Exactly solvable pieces for the spin-5/2 Heisenberg model on a bond-depleted checkerboard lattice, J = (−1/2, 1, 1/4)

Spins 5/2 sit on an infinite checkerboard lattice with 1/3 of its bonds removed. Its 2D cell has two sites (A, B), and B(0,1) is B shifted by (0,1) cells. Each cell's four bonds form three symmetry classes:
class 1, J₁ = −1/2: A–B, A–B(0,1) (making chains)
class 2, J₂ = 1: A–A(0,1) (making chains)
class 3, J₃ = 1/4: B–B(1,0) (making chains)
H = Σ J Sᵢ·Sⱼ counts each bond once, with ħ = 1. Bound the ground-state energy per site, e.

Decimal bounds are rounded outwards (lower ones down, upper ones up). Gaps and percentages come from the printed numbers.

Let cₖ be the mean of ⟨S·S⟩ over class k. The classes have 1, 1/2 and 1/2 bonds per site, so e = −(1/2)c₁ + (1/2)c₂ + (1/8)c₃. An operator inequality on a small piece, averaged over its symmetry copies, constrains c₁, c₂ and c₃ in any state. Minimizing e under such constraints gives a lower bound. A piece's sites are numbered as listed, and a sum of spins shares its letter with its quantum number.

Single bonds allow −35/4 ≤ c₁, c₂, c₃ ≤ 25/4, so e ≥ −275/32, with the optimum c = (25/4, −35/4, −35/4).

Stars.
(a) On the two-arm star {A, A(0,1), A(0,−1)}, K = S₂+S₃ and T = S₁+K give S₁·K = (1/2)T(T+1) − (1/2)K(K+1) − 35/8, with minimum −15 at (K, T) = (5, 5/2) (next −25/2 at (4, 3/2), then −23/2 at (5, 7/2)). Its two bonds of class 2 give 2c₂ ≥ −15, which the last optimum's −35/2 violates.
(b) The two-arm star {B, B(1,0), B(−1,0)} has the levels of (a). Its two bonds of class 3 give 2c₃ ≥ −15, which the last optimum's −35/2 violates.
By c₁ ≤ 25/4, (a) and (b), e = (1/2)(−c₁) + (1/4)(2c₂) + (1/16)(2c₃) ≥ −25/8 − 15/4 − 15/16 = −125/16, now at c = (25/4, −15/2, −15/2).

Simplices gain nothing, as c = (25/4, −15/2, −15/2) still satisfies the one inequality kept for these pieces: 2c₁ + c₂ ≥ −51/4, from equal weights on the triangle {A, B, A(0,−1)}.

Pieces with weighted inner bonds.
(c) On the triangle {B, A, A(0,−1)}, K = S₂+S₃ and T = S₁+K give −4S₁·K + 5S₂·S₃ = −2T(T+1) + (9/2)K(K+1) − 105/4, with minimum −195/4 at (K, T) = (1, 7/2) and (2, 9/2) (next −175/4 at (0, 5/2) and (3, 11/2), then −139/4 at (1, 5/2)). Its bonds 1–2, 1–3 (class 1) and 2–3 (class 2), counted with their weights, give −8c₁ + 5c₂ ≥ −195/4, which the last optimum's −175/2 violates.
By (a), (b) and (c), e = (3/32)(2c₂) + (1/16)(2c₃) + (1/16)(−8c₁ + 5c₂) ≥ −45/32 − 15/16 − 195/64 = −345/64, now at c = (45/32, −15/2, −15/2).

Trial states give upper bounds.
Point the spins in a plane, with A at 0°, B at 75°, and turn them by 180° and 210° per cell along the two axes. Then c₁ = (25/4)cos 75°, c₂ = (25/4)cos 150° and c₃ = (25/4)cos 180°, so e ≤ −4.2963.
Put the whole cell up, reversing with each step along the first or second axis. Then 1 of 2, 1 of 1 and 1 of 1 bonds are antiparallel, so c = (0, −25/4, −25/4) and e ≤ −125/32 = −3.90625.
On each antiparallel bond of class 2 or 3, with i up and j down, now apply exp(−2iθ SˣᵢSʸⱼ), and write s = sin θ, u = cos θ. These gates commute, and a partner of spin S shortens a site's mean spin by u^(2S). Summing 2S over a site's partners gives m = 10. With g = uᵐ⁻¹, a gated bond's ⟨S·S⟩ is multiplied by gᵢgⱼ + s(gᵢ + gⱼ), and any other's by u^(2S) for each partner that its ends don't share:
  c₁ = 0
  c₂ = −(25/4)u¹⁸ − (25/2)su⁹
  c₃ = −(25/4)u¹⁸ − (25/2)su⁹
At s = 0.1, c ≈ (0, −6.9042, −6.9042) and e ≤ −4.3151.
Or isolate the two-arm star {A(0,1), A, A(0,2)} and the two-arm star {B(1,0), B, B(2,0)}, repeated by (1,1) and (1,−2). Rotation-averaged ground states make all other bonds vanish. On {A(0,1), A, A(0,2)}, the levels are those of (a). On {B(1,0), B, B(2,0)}, K = S₂+S₃ and T = S₁+K give (1/4)S₁·K = (1/8)T(T+1) − (1/8)K(K+1) − 35/32, with minimum −15/4 at (K, T) = (5, 5/2). So e ≤ (−15 − 15/4)/6 = −25/8 = −3.125.

Each row keeps the pieces above it, except in the last column. Gaps run from the exact fractions above to the −4.3151 of the gated state, relative to its magnitude.
pieces added | inequalities kept for these pieces (the strongest for each left side) | e ≥ | gap | e ≥ from these and single bonds
single bonds | 6 | −8.5938 | 99% | −8.5938
stars | 9 | −7.8125 | 81% | −7.8125
simplices | 1 | −7.8125 | 81% | −8.5938
pieces with weighted inner bonds | 59 | −5.3907 | 25% | −5.5938
The last column also rests on:
  −4c₁ + 5c₂ ≥ −175/4, from weights 5 (2–3) and −2 (1–2, 1–3) on the triangle {B, A, A(0,−1)}
  for pieces with weighted inner bonds, e = (1/8)c₃ + (3/40)(−4c₁ + 5c₂) + (1/40)(−8c₁ + 5c₂) ≥ −35/32 − 105/32 − 39/32 = −179/32
Of the inequalities kept in all rows together, 64 aren't printed above, as no bound in the table needs them.

So −5.3907 ≤ e ≤ −4.3151. The gated state leaves slack 1.1916 in (a), 1.1916 in (b) and 14.2290 in (c). Multiplied by 3/32, 1/16 and 1/16, that is 10%, 7% and 83% of the gap of 1.0756. With e ≤ −4.3151, single bonds and the lettered inequalities force −0.745 ≤ c₁ ≤ 4.992; −7.500 ≤ c₂ ≤ −1.763; −7.500 ≤ c₃ ≤ 1.105.